Building a superpotential for a Coulomb potential with an exponential core, one function at a time

In the continuum in three dimensions, H = −½∇² + V(r) in atomic units, with V(r) = −1/r + 10e^(−2r). Bound the lowest level E with ℓ = 0 and with ℓ = 1 by factorizing H. Errors are relative to the binding energy.

Bounds are rounded outwards (lower ones down, upper ones up). Errors come from the printed numbers, unless stated otherwise.

For ℓ = 0 and any φ(r), let A = d/dr − 1/r + φ. On reduced radial functions H = ½A†A + L, where L = V + ½(φ′ + 2φ/r − φ²), so E ≥ inf L (Barta), as A†A ≥ 0. If the solution of Au = 0 has a finite norm and energy, it gives the upper bound ⟨L⟩. Maximizing inf L is a convex problem. Of 27 candidate terms, each step adds the one that does best and can be rounded and proved close to its optimum in interval arithmetic, with near ties going to the shorter formula. A few of the others, picked by rank, are compared with it, using unrounded and uncertified optima. The tables give each step's bounds, L at a few radii, and the time to round and prove the lower bound. Errors are measured from the middle of the node count's interval.

1. Alone, 1/√r leaves an error of 69%. Using 1/(1 + r) instead would make it 1.1 times as large, and using 1/r instead would make it 1.2 times as large. With φ = 0.5/√r, L = 0.375/r^(3/2) − 1.125/r + 10e^(−2r) ≥ −0.289, tightest at r ≈ 2.6. Here u = r exp(−√r).
2. Adding e^(−0.5r) removes 86% of the error. That gain would be 97% as large with 1/(1 + r), 71% with r e^(−0.25r²) and under 1% with 1/r. With φ = 1.45/√r − 2.7e^(−0.5r), L = 1.0875/r^(3/2) − 2.05125/r − 2.7e^(−0.5r)/r + 3.915e^(−0.5r)/√r + 0.675e^(−0.5r) − 3.645e^(−r) + 10e^(−2r) ≥ −0.187, tightest at r ≈ 2.3 and 6.2. Here u = r exp(−2.9√r − 5.4e^(−0.5r)).
3. Adding r e^(−r²) removes 42% of the error. That gain would be 99% as large with e^(−r), 46% with 1/(5 + r) and under 1% with 1/r. With φ = 1.42/√r − 2.79e^(−0.5r) − 0.8r e^(−r²), L = 1.065/r^(3/2) − 2.0082/r − 2.79e^(−0.5r)/r + 3.9618e^(−0.5r)/√r + 0.6975e^(−0.5r) − 3.89205e^(−r) + 10e^(−2r) − 1.2e^(−r²) + 1.136√r e^(−r²) + 0.8r²e^(−r²) − 2.232r e^(−r(0.5 + r)) − 0.32r²e^(−2r²) ≥ −0.1803, tightest at r ≈ 2.5 and 6.3.

A validated node count gives −0.171033 < E < −0.171032.
step | lower | error | upper | error | L(1) | L(2.6) | L(4.1) | L(6.2) | L(10) | time
1 | −0.289 | 69% | −0.095 | 44% | 0.603 | −0.288 | −0.226 | −0.157 | −0.101 | 7 ms
2 | −0.187 | 9.3% | −0.1667 | 2.5% | 0.195 | −0.182 | −0.176 | −0.186 | −0.160 | 20 ms
3 | −0.1803 | 5.4% | −0.17072 | 0.18% | −0.1584 | −0.1798 | −0.1692 | −0.1799 | −0.1561 | 50 ms

Refitting without one term multiplies the final unrounded error by 16 (1/√r), 12 (e^(−0.5r)) and 1.7 (r e^(−r²)). At step 2 the dual optimum (uncertified), the lowest-energy distribution that these terms can't rule out, puts probabilities 0.47 and 0.53 at r ≈ 2.3 and 6.1. Its ⟨r⟩ ≈ 4.31 and ⟨V⟩ ≈ −0.244 compare with the true 4.40 and −0.228.

For ℓ = 1, L = V + ½(φ′ + 4φ/r − φ²).

1. Alone, a constant leaves an error of 18%. Using 1/(20 + r) instead would make it 1.4 times as large, and using e^(−0.05r) instead would make it 1.5 times as large. With φ = 0.5, L = 10e^(−2r) − 0.125 ≥ −0.125, tightest at r = ∞. Here u = r² exp(−0.5r).
2. Adding 1/√r removes 11% of the error. That gain would be 101% as large with 1/r (which couldn't be rounded and proved close to its optimum). With φ = 0.47 + 0.002/√r, L = 0.0035/r^(3/2) − 0.060002/r − 0.00094/√r − 0.11045 + 10e^(−2r) ≥ −0.123, tightest at r ≈ 4.4. Here u = r² exp(−0.004√r − 0.47r).
3. Adding r/√(4 + r²) removes 79% of the error. That gain would be 92% as large with e^(−0.5r). With φ = −1.8 + 0.7/√r + 2.02r/√(4 + r²), L = 1.225/r^(3/2) − 4.845/r + 1.26/√r − 1.62 + 5.05/√(4 + r²) − 1.414√r/√(4 + r²) + 3.636r/√(4 + r²) − 2.0402r²/(4 + r²) − 1.01r²/(4 + r²)^(3/2) + 10e^(−2r) ≥ −0.1096, tightest at r ≈ 5.5.

A validated node count gives −0.106116 < E < −0.106115.
step | lower | error | upper | error | L(2) | L(3.7) | L(5.9) | L(8.7) | L(10) | time
1 | −0.125 | 18% | −0.083 | 22% | 0.058 | −0.119 | −0.125 | −0.125 | −0.125 | 3 ms
2 | −0.123 | 16% | −0.090 | 15% | 0.043 | −0.121 | −0.121 | −0.118 | −0.117 | 20 ms
3 | −0.1096 | 3.3% | −0.10586 | 0.24% | −0.0844 | −0.1083 | −0.1094 | −0.1052 | −0.1022 | 50 ms

At step 3 the dual optimum (uncertified), the lowest-energy distribution that these terms can't rule out, puts probabilities 0.0014 and 0.9986 at r ≈ 0.205 and 5.28. Its ⟨r⟩ ≈ 5.27 and ⟨V⟩ ≈ −0.186 compare with the true 6.22 and −0.181.

These factorizations alone put the excitation energy between 0.061 and 0.075.